Bottom of the lowest band, from local energies, in a tetragonal lattice with space group P4̄2₁c

A particle in the infinite continuum has H = −∇² + V, where

V = −2.5 C₁ − 2 C₂ + 1.5 C₃
C₁ = cos x cos z + cos y cos z
C₂ = cos x sin 2z − cos y sin 2z
C₃ = sin 2x sin y − sin x sin 2y

The coordinates are the phases bᵢ·r of the cell's reciprocal basis, so ∇² = ∂x² + ∂y² + 0.75∂z², with energies in units of ħ²b₁²/2m. Reciprocal vectors G = (h, j, l) have integer entries, and |G|² = h² + j² + 0.75l². Bound the least energy E₀, which is measured from V's mean.

Bounds are rounded outwards (lower ones down, upper ones up). Percentages come from the printed numbers.

Term by term V ≥ −(2.5×2 + 2×2 + 1.5×2) = −12, and subdividing the cell proves V ≥ v = −5.2. To improve on E₀ ≥ −5.2, write H = (∇ + ∇S)†·(∇ + ∇S) + ε, with S real and periodic. Here ε = V + ∇²S − |∇S|² is the local energy of exp(−S). The first term is nonnegative and annihilates exp(−S), so min ε ≤ E₀ ≤ max ε (Barta).

Build S from C₁, C₂ and C₃. Each symmetrized wave C below has −∇²C = tC, so its coefficient in ∇Cᵢ·∇Cⱼ is that in CᵢCⱼ times (tᵢ + tⱼ − t)/2.

wave | t | size at most
C₁ | 1.75 | 2
C₂ | 4 | 2
C₃ | 5 | 2
C₄ = cos x cos y | 2 | 1
C₅ = cos 2z | 3 | 1
C₆ = cos 2x + cos 2y | 4 | 2
C₇ = cos 2x sin z − cos 2y sin z | 4.75 | 2
C₈ = cos x cos y cos 2z | 5 | 1
C₉ = sin x sin y sin 2z | 5 | 1
C₁₀ = cos 2x cos 2z + cos 2y cos 2z | 7 | 2
C₁₁ = cos 3x cos y + cos x cos 3y | 10 | 2
C₁₂ = sin 3x sin y cos z − sin x sin 3y cos z | 10.75 | 2
C₁₃ = cos 2x sin 3z − cos 2y sin 3z | 10.75 | 2
C₁₄ = sin 2x sin 2y sin 2z | 11 | 1
C₁₅ = cos 4z | 12 | 1
C₁₆ = sin 3x sin y sin 2z + sin x sin 3y sin 2z | 13 | 2
C₁₇ = cos x cos y cos 4z | 14 | 1
C₁₈ = cos 4x + cos 4y | 16 | 2
C₁₉ = cos 2x cos 4z + cos 2y cos 4z | 16 | 2
C₂₀ = cos 3x cos 3y | 18 | 1
C₂₁ = cos 4x cos 2y + cos 2x cos 4y | 20 | 2

C₁² = 1/2 + C₄ + (1/2) C₅ + (1/4) C₆ + C₈ + (1/4) C₁₀, so |∇C₁|² = 7/8 + (3/4) C₄ + (1/8) C₅ − (1/16) C₆ − (3/4) C₈ − (7/16) C₁₀
C₁C₂ = (1/4) C₇ + (1/4) C₁₃, so ∇C₁·∇C₂ = (1/8) C₇ − (5/8) C₁₃
C₁C₃ = (1/2) C₁₂, so ∇C₁·∇C₃ = −C₁₂
C₂² = 1/2 − C₄ + (1/4) C₆ − (1/2) C₁₅ + C₁₇ − (1/4) C₁₉, so |∇C₂|² = 2 − 3 C₄ + (1/2) C₆ + C₁₅ − 3 C₁₇ + C₁₉
C₂C₃ = C₉ − C₁₄ + (1/2) C₁₆, so ∇C₂·∇C₃ = 2 C₉ + C₁₄ − C₁₆
C₃² = 1/2 − (1/2) C₄ − (1/4) C₆ + (1/2) C₁₁ − (1/4) C₁₈ − (1/2) C₂₀ + (1/4) C₂₁, so |∇C₃|² = 5/2 − 2 C₄ − (3/4) C₆ + (3/4) C₁₈ + 2 C₂₀ − (5/4) C₂₁

For S = s₁C₁ + s₂C₂ + s₃C₃, ε has mean −0.875 s₁² − 2 s₂² − 2.5 s₃², and its terms include C₁ times −2.5 − 1.75 s₁, C₂ times −2 − 4 s₂ and C₃ times 1.5 − 5 s₃.

The coefficients −10/7, −0.5 and 0.3 would make ∇²S cancel V. Tuned for a term-by-term estimate, S = −0.47 C₁ − 0.2 C₂ + 0.25 C₃ gives
ε = −0.4295375 − 1.6775 C₁ − 1.2 C₂ + 0.25 C₃ + 0.079325 C₄ − 0.0276125 C₅ + 0.04068125 C₆ − 0.0235 C₇ + 0.165675 C₈ + 0.2 C₉ + 0.09664375 C₁₀ − 0.235 C₁₂ + 0.1175 C₁₃ + 0.1 C₁₄ − 0.04 C₁₅ − 0.1 C₁₆ + 0.12 C₁₇ − 0.046875 C₁₈ − 0.04 C₁₉ − 0.125 C₂₀ + 0.078125 C₂₁.
The waves add up to at most 8.670 in size, so E₀ ≥ −9.10, which is no better than v.

Tuned for the true minimum, S = −0.76 C₁ − 0.26 C₂ + 0.23 C₃ gives
ε = −0.77285 − 1.17 C₁ − 0.96 C₂ + 0.35 C₃ − 0.1246 C₄ − 0.0722 C₅ + 0.041975 C₆ − 0.0494 C₇ + 0.4332 C₈ + 0.2392 C₉ + 0.2527 C₁₀ − 0.3496 C₁₂ + 0.247 C₁₃ + 0.1196 C₁₄ − 0.0676 C₁₅ − 0.1196 C₁₆ + 0.2028 C₁₇ − 0.039675 C₁₈ − 0.0676 C₁₉ − 0.1058 C₂₀ + 0.066125 C₂₁.
Subdivision proves −2.53 ≤ ε ≤ 2.4 everywhere.

Since min ε is concave in S, it can be maximized numerically, and then proved by subdivision. The listed waves join S in order of their terms' sizes in the last ε above. The shortfall is measured from the upper end of −1.9378 ≤ E₀ ≤ −1.9377, which Ritz's method and a Schur complement give in 469 fully symmetric functions (the ground state is positive, so it has that symmetry).

waves in S | rounded coefficients of C₁, C₂, C₃ | E₀ ≥ | relative shortfall | time
C₁, C₂ and C₃ | −0.76, −0.26, 0.22 | −2.523 | 30% | 0.3 s
+ C₁₀, C₁₂ | −0.88, −0.30, 0.23 | −2.319 | 20% | 2.8 s
+ C₈, C₉, C₁₃ | −0.96, −0.31, 0.23 | −2.226 | 15% | 0.6 s
+ C₄, C₁₆, C₁₇, C₁₉, C₂₁ | −0.96, −0.34, 0.23 | −2.152 | 11% | 0.7 s
+ C₅, C₆, C₇, C₁₁, C₁₄, C₁₅, C₁₈, C₂₀ | −1.00, −0.36, 0.24 | −2.070 | 6.8% | 0.9 s
+ 21 more from the previous row's ε | −1.1, −0.39, 0.24 | −2.002 | 3.3% | 2.0 s

Add one wave to C₁, C₂ and C₃ and optimize again, for six of the 18 others. C₈ with a rounded coefficient of 0.030 gives E₀ ≥ −2.425 (removing 17% of the shortfall) and C₁₀ with 0.019 gives −2.401 (21%). C₉, C₁₂, C₁₃ and C₁₆ each remove little or nothing.

Second-order perturbation theory gives −2.5²×(1/2)/1.75 − 2²×(1/2)/4 − 1.5²×(1/2)/5 ≈ −2.511, which is provably too low, by about 30% of |E₀|.